Counting the levels of LiH³⁺ under −25/72 at R = 12

An electron in ℝ³ has H = −½Δ − 3/r_A − 1/r_B in atomic units, with A and B fixed 12 apart. How many states, not counting spin, lie below E = −25/72?

Intervals for energies are rounded outwards (lower ends down, upper ends up). The percentage comes from the printed numbers.

The united atom, of charge 4, has n < 24/5 there, or 1 + 4 + 9 + 16 = 30 states. The classical phase space holds 26.4. None of this is a proof.

With ξ = (r_A+r_B)/12, η = (r_B−r_A)/12 and axial angular momentum ±m, 2r_Ar_B(H + 25/72) splits into
X = −∂(ξ²−1)∂ + m²/(ξ²−1) + 25(ξ²−1) − 48ξ and Y = −∂(1−η²)∂ + m²/(1−η²) + 25(1−η²) − 24η.
Its positive prefactor keeps the number of negative directions, so each pair of eigenvalues with αᵢ + βⱼ < 0 is one level under −25/72, whose united-atom name has l = j+m and n = i+l+1. On Laguerre and Legendre series X and Y are diagonal plus squares. Dropping all squares gives αᵢ ≥ 10(2i+m+1) − m²/4 − 66.24 and βⱼ ≥ l(l+1) − 24. Keeping the squares among the first N and L coefficients raises these floors, and setting the other coefficients to zero gives ceilings. That brackets the number of levels at each m:
N | L | m=0 | m=1 | m=2 | m=3 | m≥4 | states | time
0 | 0 | 0–29 | 0–20 | 0–13 | 0–8 | 0–5 | 0–121 | 1 ms
2 | 3 | 5–24 | 4–16 | 1–7 | 0–3 | 0–1 | 15–78 | 10 ms
3 | 5 | 8–17 | 4–10 | 3 | 1 | 0 | 24–45 | 10 ms
4 | 7 | 10–11 | 6 | 3 | 1 | 0 | 30–31 | 10 ms
5 | 9 | 10 | 6 | 3 | 1 | 0 | 30 | 20 ms

Here are the eigenvalues, each certified to a unit in its last place, and the last β with which each α has a negative sum. All of them grow with m, so the first empty m ends the list.
m = 0: α = −42.8, −28.1, −8.6, 14.3, …; β = −12.7, 8.3, 24.7, 29.5, 36.2, 45.0, …. −42.8 pairs up to 36.2 (1sσ to 5gσ); −28.1 pairs up to 24.7 (2sσ to 4dσ); −8.6 pairs up to 8.3 (3sσ, 4pσ).
m = 1: α = −36.9, −19.4, 1.9, …; β = −1.3, 17.8, 31.0, 36.4, 45.3, …. −36.9 pairs up to 36.4 (2pπ to 5gπ); −19.4 pairs up to 17.8 (3pπ, 4dπ).
m = 2: α = −30.5, −10.7, 12.4, …; β = 10.3, 27.3, 38.1, …. −30.5 pairs up to 27.3 (3dδ, 4fδ); −10.7 pairs up to 10.3 (4dδ).
m = 3: α = −23.8, −2.0, …; β = 22.2, 37.2, …. −23.8 pairs up to 22.2 (4fφ).
m = 4: α = −16.8, …; β = 34.5, …. No sum is negative.
That makes exactly 10 + 2×(6 + 3 + 1) = 30 states.

Compared with the united atom, 5gσ and 5gπ have sunk below −25/72 while 4sσ and 4pπ have risen above −25/72. The last level in is 4dδ, in [−0.3498, −0.3497], and the first out is 4pπ, in [−0.3427, −0.3426]. Phase space was 12% too low.

At R = 6, X's last terms become 6.25(ξ²−1) − 24ξ, and Y's 6.25(1−η²) − 12η.
m = 0: α = −25.6, −18.9, −8.9, 4.0, 19.4, …; β = −5.8, 5.3, 12.0, 16.5, 24.0, 33.7, …. −25.6 pairs up to 24.0 (1sσ to 5gσ); −18.9 pairs up to 16.5 (2sσ to 5fσ); −8.9 pairs up to 5.3 (3sσ, 4pσ); 4.0 pairs up to −5.8 (4sσ).
m = 1: α = −24.4, −15.1, −3.3, 11.0, …; β = 0.7, 10.1, 16.6, 24.1, 33.8, …. −24.4 pairs up to 24.1 (2pπ to 5gπ); −15.1 pairs up to 10.1 (3pπ, 4dπ); −3.3 pairs up to 0.7 (4pπ).
m = 2: α = −22.5, −11.3, 2.1, …; β = 7.6, 16.2, 24.2, …. −22.5 pairs up to 16.2 (3dδ, 4fδ); −11.3 pairs up to 7.6 (4dδ).
m = 3: α = −20.2, −7.4, …; β = 15.2, 24.3, …. −20.2 pairs up to 15.2 (4fφ).
m = 4: α = −17.7, …; β = 24.2, …. No sum is negative.
That makes exactly 12 + 2×(7 + 3 + 1) = 34 states. From R = 12, the list gains 4pπ, 4sσ and 5fσ.

At R = 24, X's last terms become 100(ξ²−1) − 96ξ, and Y's 100(1−η²) − 48η.
m = 0: α = −80.2, −45.8, −6.9, 35.9, …; β = −26.6, 14.2, 50.9, 64.2, 82.4, …. −80.2 pairs up to 64.2 (1sσ to 4fσ); −45.8 pairs up to 14.2 (2sσ, 3pσ); −6.9 pairs up to −26.6 (3sσ).
m = 1: α = −64.2, −27.4, 13.6, …; β = −5.2, 33.7, 68.0, …. −64.2 pairs up to 33.7 (2pπ, 3dπ); −27.4 pairs up to −5.2 (3pπ).
m = 2: α = −47.9, −8.9, …; β = 16.3, 53.1, …. −47.9 pairs up to 16.3 (3dδ).
m = 3: α = −31.5, …; β = 37.9, …. No sum is negative.
That makes exactly 7 + 2×(3 + 1) = 15 states. From R = 12, the list loses 4fφ, 4fδ, 4fπ, 4dδ, 4dπ, 4dσ, 4pσ, 5gπ and 5gσ.